Choosing operators to bound an observable: one Al–H σ bond and one C–H σ bond of [H₃C···H···AlH₂]⁺ with H1 1.09 Å from C and 2.84 Å from Al

The reacting complex [H₃C···H···AlH₂]⁺, with H1 1.09 Å from C and 2.84 Å from Al, in a straight line. Bond lengths in Å: Al–H8 1.55. We keep 4 electrons in 4 localized RHF/6-31G* orbitals, and freeze the other 20. Filled in the mean field: 1 = σ(H1–C), 2 = σ(Al–H8). Empty: 3 = σ*(H1–C), 4 = σ*(Al–H8).

Let a_p and b_p remove an up and a down electron from orbital p, and E_pq = a_p†a_q + b_p†b_q. Then H = Σ h_pq E_pq + ½ Σ (pq|rs) (E_pq E_rs − δ_qr E_ps) is defined by these rounded integrals, with h_pq = h_qp and (pq|rs) = (qp|rs) = (rs|pq). Any others are set to zero. That can drop small repulsion integrals, apart from their mean field, which we add to h. With that and the rounding, this H is only a model of the active space. Energies are in millihartree.
h11 = −1786, h22 = −1560, h33 = −892, h44 = −995, h12 = −2, h13 = −56, h14 = −2, h23 = 1, h24 = 62, h34 = 5
(11|11) = 668, (11|22) = 143, (11|33) = 627, (11|44) = 152, (22|22) = 538, (22|33) = 139, (22|44) = 476, (33|33) = 640, (33|44) = 148, (44|44) = 461
(13|13) = 154, (24|24) = 119
(11|12) = −2, (11|13) = 22, (11|14) = −9, (11|23) = 3, (11|24) = 16, (11|34) = −4, (22|12) = −4, (22|13) = 17, (22|14) = 7, (22|23) = −5, (22|24) = −93, (33|12) = −2, (33|13) = 4, (33|14) = −9, (33|23) = 4, (33|24) = 15, (33|34) = −3, (44|12) = −2, (44|13) = 19, (44|14) = 7, (44|23) = −5, (44|24) = −98
(12|13) = 2, (12|24) = 3, (13|24) = 4, (13|34) = −3, (14|24) = −2, (24|34) = −3

E₀ is the lowest energy of this finite-basis H for 4 electrons with total spin 0. ⟨H⟩ is linear in the moments γ_pq = ⟨E_pq⟩ and Γ(pq|rs) = ⟨E_pq E_rs⟩ − δ_qr γ_ps, the spin-free one- and two-electron reduced density matrices (RDMs). As H is real, we can take the state to be real, with γ_pq = γ_qp and Γ(pq|rs) = Γ(rs|pq) = Γ(qp|sr). Minimizing ⟨H⟩ over all values of the moments that meet a chosen set of necessary conditions is a semidefinite program, and gives a lower bound (the variational 2-RDM method, or bootstrap).

Our operators are the excitations E_pq, the triplet excitations M_pq = √6 b_p†a_q, the singlet pairs S_pq = b_q a_p + b_p a_q, the triplet pairs T_pq = √6 a_q a_p, the hole pairs S† and T†, and c_p = √2 a_p and c†. The square roots only clear fractions. Averaging a state over all directions of its spin leaves γ and Γ unchanged, so we always do so, for trial states too. Then γ and Γ determine the averages of our operators' products. Normal ordering gives
⟨E_pq†E_rs⟩ = δ_pr γ_qs + Γ(qp|rs)
⟨M_pq†M_rs⟩ = 3δ_pr γ_qs − Γ(qp|rs) − 2Γ(qs|rp)
⟨S_pq†S_rs⟩ = Γ(pr|qs) + Γ(ps|qr)
⟨T_pq†T_rs⟩ = Γ(pr|qs) − Γ(ps|qr)
For holes, add 2δ_pq w_rs + 2δ_rs w_pq − δ_ps w_rq − δ_rq w_ps to each Γ(pq|rs), where w = δ − γ.

The N-representability conditions that we impose are:
- Sum rules, two for the number of electrons and one for the total spin: Σ γ_pp = 4, Σ_r Γ(pq|rr) = 3γ_pq and Σ_r Γ(pr|rq) = 0.
- Box bounds: 0 ≤ γ_pp ≤ 2, 0 ≤ Γ(pp|qq) ≤ 4, and any other γ is within ±1 and Γ within ±2.
- ⟨A†A⟩ ≥ 0 for each single operator A above.
- The square O†O has ⟨O†O⟩ ≥ 0 for every real combination O of the operators in a chosen basis, so that their moment matrix ⟨A†B⟩ is positive semidefinite. It has a block for each type of operator, and the constant 1 counts as type E. Complete blocks give the P (S, T), Q (S†, T†) and G (E, M) conditions.

This H is small enough to diagonalize, so we do that first. To make a trial state, we take the main kets of the exact lowest state, and optimize and round their amplitudes. This trial state, which we don't normalize, gives an upper bound. In its kets, pq creates the singlet pair a_p†b_q† + a_q†b_p†, and pp creates a_p†b_p†.
ψ = 100|11 22⟩ − 11|11 44⟩ − 9|22 33⟩
Its energy is U ≈ −4940.070, and its correlation energy, counted from its first ket, is 26. The orbitals hold 1.98, 1.98, 0.02 and 0.02 electrons. By the gap we mean U minus the lower bound, and by a gain or loss a rise or fall of the lower bound. We also solve with complete blocks beforehand, and use that bound and E₀ to judge our progress and decide when to stop.

We want to bound X = γ33 in the lowest state with this number and spin. It is the number of electrons in orbital 3, and is 0.0159 in ψ. That lowest state has ⟨H⟩ ≤ U, so we add that to the conditions, and find the least and the greatest X that they allow. We start from the 50 operators that come nearest to annihilating ψ, add 2 by a greedy search for the energy's bound, and drop 26 that add little to it. That gives this basis:
Block E: all but the constant, E11, E21, E22, E32, E41 and E42
Block M: M11, M12, M14, M21, M22, M23, M24, M43
Block S: S24, S44
Block S†: all but S14†, S23†, S33† and S34†

We first find the interval that complete blocks allow, so that we can stop if ours gets nearly as narrow. At each step we look for single operators or groups of up to three that would rule out the solution at either end, and shortlist them by cheap estimates that use ψ. We try each candidate by solving for both ends again, and keep the one that narrows the interval most per operator. Those that we show or work through are picked afterwards: the winner, the best for each end and for the energy, and a sample that favours the better ones. We give each with the lowest eigenvalue that its block would have at each end's solution, and with what it would gain for the energy's own lower bound. The ends are rounded outwards, and their rises and falls follow from the rounded ends. Choices are made before rounding, and ties or very near ties are broken arbitrarily. Gains, losses and computed bounds follow from the rounded gaps, so a very small gain or loss shows as zero. Moments, matrix entries, weights and other diagnostics are each rounded from unrounded values, so they can disagree in the last digits, or show as zero when small. Numbers are computed in floating point unless they are called proved. Proved bounds are also rounded outwards, and the proof rounds U up. By the minimizer we mean the optimal moments, taken near their analytic centre if they aren't unique.

Step 1. Now 0.0017 ≤ X ≤ 0.1258, and the gap is 18.30. We try 28 candidates, and show 10.
The solution with the greatest X has Γ(11|11) = 1.75 (1.98 in ψ), Γ(13|13) = −0.52 (−0.18 in ψ; coefficient 154 in ⟨H⟩, counting every term with this moment), γ11 = 1.874, γ33 = 0.13 and Γ(33|33) = 0. For O = S11† + 0.3 S33†,
⟨O†O⟩ = [4 − 4γ11 + 2Γ(11|11)] + 0.09[4 − 4γ33 + 2Γ(33|33)] + 1.2Γ(13|13) = 0.00 + 0.31 − 0.62 = −0.31, against 0.18 in ψ.
add | eigenvalue at the least X | at the greatest | rise of the least X | fall of the greatest | gain for the energy
E11, E22 | −0.0037 | −0.23 | 0.0001 | 0.0547 | 5.91
E22 | −0.00021 | −0.070 | 0.0000 | 0.0047 | 0.05
E42 | −0.051 | −0.14 | 0.0006 | 0.0065 | 1.12
M31 | −0.0039 | −0.031 | 0.0000 | 0.0007 | 0.04
M33 | −0.0027 | −0.018 | 0.0000 | 0.0008 | 0.08
S11, S33 | −0.0073 | −0.29 | 0.0018 | 0.0431 | 7.45
S12 | −0.00011 | −0.20 | 0.0000 | 0.0037 | 0.00
S33 | −0.0016 | −0.045 | 0.0000 | 0.0000 | 0.01
S33† | −0.0069 | −0.29 | 0.0018 | 0.0410 | 6.68
T24, T34 | −0.0035 | −0.0041 | 0.0000 | 0.0000 | 0.00
We keep S33†, which puts a singlet pair into σ*(H1–C).

Step 2. Now 0.0035 ≤ X ≤ 0.0848, and the gap is 11.62. We try 26 candidates, and show 6.
The solution with the greatest X has Γ(24|24) = −0.38 (−0.22 in ψ; coefficient 119 in ⟨H⟩), Γ(44|44) = 0.001 (0.024 in ψ) and Γ(22|22) = 1.91. For O = S44 + 0.2 S22,
⟨O†O⟩ = 2Γ(44|44) + 0.08Γ(22|22) + 0.8Γ(24|24) = 0.002 + 0.153 − 0.304 = −0.149, against 0.033 in ψ.
add | at the least | at the greatest | rise | fall | energy
1 | −0.00010 | −0.010 | 0.0000 | 0.0001 | 0.04
E42 | −0.050 | −0.12 | 0.0012 | 0.0044 | 1.19
M13, M34 | −0.029 | −0.13 | 0.0000 | 0.0011 | 0.14
S11, S33 | −0.0083 | −0.15 | 0.0009 | 0.0380 | 7.30
S22 | −0.0068 | −0.15 | 0.0006 | 0.0349 | 6.81
S34† | −0.026 | −0.069 | 0.0000 | 0.0001 | 0.02
We keep S22, which takes a singlet pair from σ(Al–H8).

Step 3. Now 0.0041 ≤ X ≤ 0.0499, and the gap is 4.81. We try 26 candidates, and show 8.
The solution with the greatest X has Γ(13|13) = −0.31 (−0.18 in ψ; coefficient 154 in ⟨H⟩), Γ(11|11) = 1.95 and Γ(33|33) = 0.004. For O = S33 + 0.2 S11,
⟨O†O⟩ = 2Γ(33|33) + 0.08Γ(11|11) + 0.8Γ(13|13) = 0.008 + 0.156 − 0.248 = −0.084, against 0.049 in ψ.
add | at the least | at the greatest | rise | fall | energy
E21 | −0.027 | −0.029 | 0.0002 | 0.0002 | 0.03
E42 | −0.050 | −0.071 | 0.0021 | 0.0047 | 1.15
M32 | −0.026 | −0.00031 | 0.0000 | 0.0000 | 0.00
M34 | −0.0010 | −0.012 | 0.0000 | 0.0001 | 0.02
S11, S33 | −0.012 | −0.087 | 0.0012 | 0.0173 | 2.25
S12 | −0.00032 | −0.055 | 0.0000 | 0.0018 | 0.25
S12, S34 | −0.021 | −0.067 | 0.0000 | 0.0020 | 0.34
T23†, T24† | −0.000018 | −0.0045 | 0.0000 | 0.0006 | 0.07
We keep S11 and S33.

Step 4. Now 0.0053 ≤ X ≤ 0.0326, and the gap is 2.559. We try 21 candidates, and show 5.
The solution with the greatest X has γ33 = 0.033 (0.016 in ψ) and Γ(14|22) = −0.04 (0.00 in ψ; coefficient 14 in ⟨H⟩). For A = T13†, B = T24† and C = T12†,
⟨A†A⟩ = 6 − 3γ11 − 3γ33 + Γ(11|33) − Γ(13|31) = 0
⟨A†B⟩ = Γ(12|34) − Γ(14|32) = 0.022, ⟨B†B⟩ = 6 − 3γ22 − 3γ44 + Γ(22|44) − Γ(24|42) = 0
⟨A†C⟩ = −3γ23 + Γ(11|23) − Γ(12|31) = −0.016, ⟨B†C⟩ = 3γ14 + Γ(12|24) − Γ(14|22) = 0.020, ⟨C†C⟩ = 6 − 3γ11 − 3γ22 + Γ(11|22) − Γ(12|21) = 0.04
So O = A − B + 0.5C has ⟨O†O⟩ = −0.070, against 0 in ψ.
add | at the least | at the greatest | rise | fall | energy
E42 | −0.050 | −0.050 | 0.0030 | 0.0049 | 1.318
M33 | −0.010 | −0.026 | 0.0002 | 0.0015 | 0.313
S23 | −0.010 | −0.031 | 0.0001 | 0.0015 | 0.249
T13, T24, T34 | −0.0051 | −0.032 | 0.0002 | 0.0017 | 0.283
T12†, T13†, T24† | −0.0051 | −0.032 | 0.0002 | 0.0017 | 0.283
We keep E42, which moves an electron from σ(Al–H8) to σ*(Al–H8).

Step 5. Now 0.0083 ≤ X ≤ 0.0277, and the gap is 1.241. We try 24 candidates, and show 8.
The solution with the greatest X has Γ(12|13) = −0.081 (0.00 in ψ; coefficient 4 in ⟨H⟩), γ11 = 1.97, γ33 = 0.03, Γ(12|21) = −1.96 and Γ(13|31) = 0.00. For O = E21 + 0.9 E13,
⟨O†O⟩ = [γ11 + Γ(12|21)] + 0.81[γ33 + Γ(13|31)] + 1.8Γ(12|13) = 0.010 + 0.024 − 0.146 = −0.112, against 0.037 in ψ.
add | at the least | at the greatest | rise | fall | energy
E11 | −0.0017 | −0.014 | 0.0000 | 0.0005 | 0.036
E21 | −0.046 | −0.068 | 0.0007 | 0.0021 | 0.322
M33 | −0.017 | −0.021 | 0.0005 | 0.0018 | 0.267
M44 | −0.017 | −0.023 | 0.0005 | 0.0018 | 0.267
S13 | −0.0046 | −0.010 | 0.0001 | 0.0002 | 0.041
S23† | −0.10 | −0.14 | 0.0007 | 0.0019 | 0.321
T13, T24 | −0.0011 | −0.014 | 0.0000 | 0.0004 | 0.029
T13, T34 | −0.0017 | −0.0073 | 0.0002 | 0.0013 | 0.152
We keep E21, which moves an electron from σ(H1–C) to σ(Al–H8).

Step 6. Now 0.0090 ≤ X ≤ 0.0256, and the gap is 0.919. We try 22 candidates, and show 8.
The solution with the greatest X has Γ(14|44) = −0.006 (0.000 in ψ; coefficient 14 in ⟨H⟩) and Γ(34|44) = −0.009 (0.000 in ψ; coefficient 0 in ⟨H⟩). For A = M44, B = M14 and C = M43,
⟨A†A⟩ = 3γ44 − 3Γ(44|44) = 0.002
⟨A†B⟩ = −3Γ(14|44) = 0.018, ⟨B†B⟩ = 3γ44 − 2Γ(11|44) − Γ(14|41) = 0.017
⟨A†C⟩ = 3γ34 − 3Γ(34|44) = 0.022, ⟨B†C⟩ = −3Γ(14|34) = −0.003, ⟨C†C⟩ = 3γ33 − 2Γ(33|44) − Γ(34|43) = 0.06
So O = A − 0.6B − 0.3C has ⟨O†O⟩ = −0.022, against 0.0043 in ψ.
add | at the least | at the greatest | rise | fall | energy
1 | −0.0052 | −0.024 | 0.0001 | 0.0008 | 0.075
E11 | −0.0051 | −0.024 | 0.0001 | 0.0008 | 0.071
E11, E22 | −0.014 | −0.030 | 0.0010 | 0.0033 | 0.390
M33 | −0.016 | −0.018 | 0.0004 | 0.0011 | 0.146
M41 | −0.0080 | −0.029 | 0.0002 | 0.0009 | 0.105
M44 | −0.016 | −0.020 | 0.0004 | 0.0011 | 0.146
S34 | −0.025 | −0.042 | 0.0002 | 0.0010 | 0.101
S34† | −0.011 | −0.030 | 0.0005 | 0.0017 | 0.217
We keep S34†, which puts a singlet pair into σ*(H1–C) and σ*(Al–H8).

Step 7. Now 0.00954 ≤ X ≤ 0.02386, and the gap is 0.702. We try 19 candidates, and show 10.
The solution with the greatest X has Γ(22|34) = −0.0034 (0.0000 in ψ; coefficient 0 in ⟨H⟩) and Γ(22|33) = 0.037 (0.032 in ψ). For A = M24, B = M23 and C = M42,
⟨A†A⟩ = 3γ44 − 2Γ(22|44) − Γ(24|42) = 0.0736
⟨A†B⟩ = 3γ34 − 2Γ(22|34) − Γ(23|42) = 0.0090, ⟨B†B⟩ = 3γ33 − 2Γ(22|33) − Γ(23|32) = 0.015
⟨A†C⟩ = −3Γ(24|24) = 0.651, ⟨B†C⟩ = −3Γ(23|24) = −0.001, ⟨C†C⟩ = 3γ22 − 2Γ(22|44) − Γ(24|42) = 5.93
So O = A − 0.5B − 0.1C has ⟨O†O⟩ = −0.0027, against 0.0011 in ψ.
add | at the least | at the greatest | rise | fall | energy
1, E11 | −0.0031 | −0.0070 | 0.00101 | 0.00290 | 0.309
1, E22 | −0.0034 | −0.0071 | 0.00101 | 0.00290 | 0.309
E11, E22 | −0.0078 | −0.017 | 0.00101 | 0.00290 | 0.309
E32 | −0.0017 | −0.0024 | 0.00004 | 0.00009 | 0.012
E41 | −0.00091 | −0.0025 | 0.00006 | 0.00030 | 0.036
M13 | −0.0035 | −0.0024 | 0.00003 | 0.00011 | 0.017
M33, M44 | −0.027 | −0.037 | 0.00055 | 0.00138 | 0.167
M42 | −0.0032 | −0.0049 | 0.00006 | 0.00006 | 0.015
M44 | −0.018 | −0.024 | 0.00055 | 0.00138 | 0.167
S14 | −0.0020 | −0.0072 | 0.00022 | 0.00092 | 0.093
We keep the constant and E11.

Step 8. Now 0.01055 ≤ X ≤ 0.02096, and the gap is 0.393. We try 21 candidates, and show 9.
The solution with the greatest X has γ44 = 0.0232 (0.0237 in ψ). For A = M22 and B = M44,
⟨A†A⟩ = 3γ22 − 3Γ(22|22) = 0.00010
⟨A†B⟩ = −Γ(22|44) − 2Γ(24|42) = −0.00032, ⟨B†B⟩ = 3γ44 − 3Γ(44|44) = 0.00008
So O = A + B has ⟨O†O⟩ = −0.00046, against 0 in ψ.
add | at the least | at the greatest | rise | fall | energy
E41 | −0.000062 | −0.00024 | 0.00010 | 0.00017 | 0.019
M31 | −0.000022 | −0.000054 | 0.00001 | 0.00002 | 0.002
M44 | −0.00043 | −0.00054 | 0.00020 | 0.00031 | 0.037
M33 | −0.00041 | −0.00053 | 0.00020 | 0.00031 | 0.037
S12 | −0.00018 | −0.00022 | 0.00006 | 0.00009 | 0.010
S14† | −0.000081 | −0.00015 | 0.00002 | 0.00003 | 0.003
T13, T24 | −0.0090 | −0.019 | 0.00001 | 0.00005 | 0.004
T13†, T24† | −0.0090 | −0.019 | 0.00001 | 0.00005 | 0.004
T13†, T34† | −0.00042 | −0.00053 | 0.00009 | 0.00015 | 0.016
We keep M44, which flips the spin in σ*(Al–H8).

We have added 10 operators. We stop here, because little is left to gain in this way. A greedy search for the energy's bound, in which we allow larger groups, would have added E11, E21, E22, E42, M33, S11, S22, S33, S33† and S34† instead.
basis | least X | greatest X | energy's gap
chosen for X | 0.0107 | 0.0207 | 0.356
chosen for the energy | 0.0107 | 0.0207 | 0.356
complete | 0.0109 | 0.0204 | 0.328

For a proof, we bound H + fX from below with our basis, where 1/|f| is about the multiplier of the energy condition at each end. The certificates, rounded to rational numbers and verified in exact arithmetic, prove that in every state with this number and spin:
⟨H⟩ + 170X ≥ −4938.242, so ⟨H⟩ ≤ −4940.070 gives X ≥ 0.0107.
⟨H⟩ − 120X ≥ −4942.548, so ⟨H⟩ ≤ −4940.070 gives X ≤ 0.0207.
So we have proved 0.0107 ≤ X ≤ 0.0207 in the lowest state of this H with this number and spin. The exact state from our earlier diagonalization has X ≈ 0.0153.